Enclosing the natural occupation numbers of quartet VS

VS has a bond of 2.05 Å, with z pointing from V to S. Ĥ is the Coulomb Hamiltonian of 9 electrons (30 more are frozen) in 9 orbitals: 10σ² 4π⁴ 11σ¹ 1δ² of Hartree–Fock (ROHF) in def2-TZVP, and the 3 virtual combinations closest to the MINAO space. Its rounded integrals define a finite-basis problem, not the continuum one. Energies are in mEh, with totals counted from E(ROHF) = −1340.405 Eh. The spin-averaged Fock levels are 10σ −336 (81% on S), 4π −301 (89% on S), 11σ −112 (98% on V), 1δ −81 (100% on V), 12σ 79 (75% on V) and 5π 207 (89% on V). Percentages are uncertified weights of orbitals on atoms and, below, of vectors in excitations i → a of the ROHF determinant (only the largest are listed).

ψ is the lowest of 1472 ⁴A₂ states (in C₂v), and n₁ ≥ … ≥ n₉ are the eigenvalues of its spin-summed one-electron density matrix. Given sharp floors L under its energy and β under the next level, bound them from the energies E and occupations of trial states φ: Ritz vectors in the Hartree–Fock determinant's Krylov spaces. Bounds are rounded outwards. Widths are taken from the printed bounds; other table entries, intermediate steps and diagnostics use unrounded values.

As an exception, sums of occupations come from their rounded bounds. The margin (±) from Weyl's inequality is rounded up.

The second ⁴A₂ level (48% 1δ → 12σ), rounded down, is β = 35. A verified Cholesky factorization of Ĥ − β plus a rank-one term proves that only ψ lies below it (this step needs the whole matrix, and is not timed below). A converged Temple bound gives L ≈ −53.5451. By Eckart, the angle between φ and ψ has sin²θ ≤ (E − L)/(β − L). Half of any orbital's occupation is a probability, sin²α, and no measurement separates two states by more than their angle, so α moves by at most θ. By min–max this holds for each n_k.

Krylov 12 lies 0.33336 above L, so θ ≤ arcsin √(0.33336/88.545) ≈ 0.06140. Its n₇ = 0.0868 has α = 0.2099, so ψ's lies between 2 sin²(0.2099 − θ) and 2 sin²(0.2099 + θ), in [0.043, 0.144]. Its n₃ = 1.9328 has α = 1.3864, so ψ's lies between 2 sin²(1.3864 − θ) and 2 sin²(1.3864 + θ), in [1.881, 1.970]. Weyl's inequality with the trace distance gives only n₇ = 0.0868 ± 0.123, which does not even prove it positive. The last column divides by the uncertified true n₇ = 0.0845.
φ | dimension | ms to find φ | E − L | θ ≤ | true θ (uncertified) | n₃ of φ | of ψ | n₇ of φ | of ψ | width/n₇
ROHF | 1 | <0.1 | 53.5 | 0.891 | 0.50 | 2 | [0.790, 2] | 0 | [0, 1.210] | 14
Krylov 2 | 2 | 7 | 28.2 | 0.601 | 0.42 | 1.9839 | [1.189, 2] | 0.0154 | [0, 0.807] | 9.6
Krylov 4 | 4 | 13 | 14.7 | 0.420 | 0.33 | 1.9529 | [1.410, 2] | 0.0489 | [0, 0.595] | 7.0
Krylov 6 | 6 | 20 | 7.47 | 0.295 | 0.23 | 1.9350 | [1.579, 2] | 0.0704 | [0, 0.433] | 5.1
Krylov 8 | 8 | 28 | 3.23 | 0.193 | 0.14 | 1.9321 | [1.728, 2] | 0.0739 | [0, 0.284] | 3.4
Krylov 12 | 12 | 44 | 0.333 | 0.0614 | 0.038 | 1.9328 | [1.881, 1.970] | 0.0868 | [0.043, 0.144] | 1.2
Krylov 16 | 16 | 58 | 0.0360 | 0.0202 | 0.013 | 1.9315 | [1.916, 1.946] | 0.0867 | [0.071, 0.104] | 0.39
Krylov 24 | 24 | 83 | 0.000409 | 0.00215 | 0.0013 | 1.9312 | [1.9296, 1.9328] | 0.0847 | [0.0830, 0.0865] | 0.041

With Krylov 24's θ ≤ 0.00215:
occupation | φ's natural orbital | in φ | α | in ψ
n₁, n₂ | 100% 4π | 1.9350 | 1.3895 | [1.9334, 1.9366]
n₃ | 99% 10σ | 1.9312 | 1.3842 | [1.9296, 1.9328]
n₄ | 91% 11σ | 0.9871 | 0.7790 | [0.9828, 0.9915]
n₅, n₆ | 100% 1δ | 0.9789 | 0.7748 | [0.9745, 0.9832]
n₇, n₈ | 100% 5π | 0.0847 | 0.2073 | [0.0830, 0.0865]
n₉ | 92% 12σ | 0.0844 | 0.2070 | [0.0827, 0.0862]

The weak occupations, from n₇ on, add up to [0.248, 0.260], while 9 less the others gives [0.236, 0.272]. Between 0.02 and 1.98, a common rule for choosing active orbitals, lie n₁ to n₉, and provably no others. Lowering L by 0.1 would widen n₇ to [0.059, 0.114], by 1 to [0.020, 0.190] and by 10 to [0, 0.514].

Varying V–S, with new orbitals, Krylov 24 gives:
V–S | E − L | β − L | θ ≤ | n₃ of φ | of ψ | n₇ of φ | of ψ
2.05 Å | 0.000409 | 89 | 0.00215 | 1.9312 (10σ) | [1.9296, 1.9328] | 0.0847 (5π) | [0.0830, 0.0865]
2.30 Å | 0.00431 | 62 | 0.00834 | 1.9045 (10σ) | [1.897, 1.912] | 0.1219 (12σ) | [0.114, 0.130]
2.50 Å | 0.0180 | 46 | 0.0198 | 1.8616 (10σ) | [1.840, 1.881] | 0.1737 (12σ) | [0.152, 0.197]

So n₇ rises at each step from 2.05 Å to 2.50 Å.